Sturm sequences for a spin-1 condensate of 13 atoms

Three boson modes hold 13 atoms with n₊ = n₋, and H = Un₀n₊ + δn₊ + g(a₊†a₋†a₀² + h.c.). Enclose the two lowest levels E₀ and E₁ for
  (a) U = 1, δ = −3, g = 1
  (b) U = 2, δ = 4, g = 3
  (c) U = −1, δ = 4, g = 2
  (d) U = 2, δ = 2, g = 1

Bounds are rounded outwards (lower ones down, upper ones up), and square roots are rounded up. Percentages come from the rounded numbers as printed, and are rounded up.

(a) In the states with n₊ = k, for k = 0 to 6, H is tridiagonal, and the squared element from k to k + 1 is cₖ = g²(k + 1)²(13 − 2k)(12 − 2k). The diagonal is d = (0, 8, 12, 12, 8, 0, −12), and c = (156, 440, 648, 672, 500, 216). With √c ≤ (12.5, 21, 25.5, 26, 22.4, 14.7), Gershgorin gives E₀ ≥ −40.4. Gaussian elimination writes H − E as a sum of squares, weighted by the pivots q₀ = d₀ − E and qₖ₊₁ = dₖ₊₁ − E − cₖ/qₖ. By Sylvester's law of inertia, as many are negative as there are levels below E. They are exact fractions, shown rounded:
E | pivots (rounded) | levels below E
−35 | 35.00, 38.54, 35.58, 28.79, 19.66, 9.57, 0.42 | 0
−34.9 | 34.90, 38.43, 35.45, 28.62, 19.42, 9.15, −0.70 | 1
−22.9 | 22.90, 24.09, 16.63, −4.06, 196.52, 20.36, 0.29 | 1
−22.8 | 22.80, 23.96, 16.43, −4.63, 175.96, 19.96, −0.02 | 2
So −35 < E₀ < −34.9 and −22.9 < E₁ < −22.8. E₁ − E₀ is 12.1 to within 0.9%.

(b) The diagonal is d = (0, 26, 44, 54, 56, 50, 36), and c = (1404, 3960, 5832, 6048, 4500, 1944). With √c ≤ (37.5, 63, 76.4, 77.8, 67.1, 44.1), Gershgorin gives E₀ ≥ −100.2.
E | pivots (rounded) | levels below E
−81 | 81.00, 89.67, 80.84, 62.85, 40.78, 20.64, 22.84 | 0
−80 | 80.00, 88.45, 79.23, 60.39, 35.85, 4.48, −317.59 | 1
−41 | 41.00, 32.76, −35.89, 257.48, 73.51, 29.78, 11.73 | 1
−40 | 40.00, 30.90, −44.16, 226.08, 69.25, 25.02, −1.71 | 2
So −81 < E₀ < −80 and −41 < E₁ < −40. E₁ − E₀ is 40 to within 2.5%.

(c) The diagonal is d = (0, −7, −10, −9, −4, 5, 18), and c = (624, 1760, 2592, 2688, 2000, 864). With √c ≤ (25, 42, 51, 51.9, 44.8, 29.4), Gershgorin gives E₀ ≥ −111.9.
E | pivots (rounded) | levels below E
−93 | 93.00, 79.29, 60.80, 41.37, 24.03, 14.76, 52.46 | 0
−92 | 92.00, 78.22, 59.50, 39.44, 19.84, −3.81, 336.64 | 1
−54 | 54.00, 35.44, −5.66, 503.34, 44.66, 14.22, 11.23 | 1
−53 | 53.00, 34.23, −8.42, 351.76, 41.36, 9.64, −18.61 | 2
So −93 < E₀ < −92 and −54 < E₁ < −53. E₁ − E₀ is 39 to within 2.6%.

(d) The diagonal is d = (0, 24, 40, 48, 48, 40, 24), and c = (156, 440, 648, 672, 500, 216). With √c ≤ (12.5, 21, 25.5, 26, 22.4, 14.7), Gershgorin gives E₀ ≥ −12.5.
E | pivots (rounded) | levels below E
−8.4 | 8.40, 13.83, 16.58, 17.32, 17.60, 20.00, 21.60 | 0
−8.3 | 8.30, 13.50, 15.72, 15.08, 11.73, 5.66, −5.86 | 1
2.6 | −2.60, 81.40, 31.99, 25.15, 18.68, 10.63, 1.08 | 1
2.7 | −2.70, 79.08, 31.74, 24.88, 18.29, 9.97, −0.37 | 2
So −8.4 < E₀ < −8.3 and 2.6 < E₁ < 2.7. E₁ − E₀ is 11 to within 1.0%.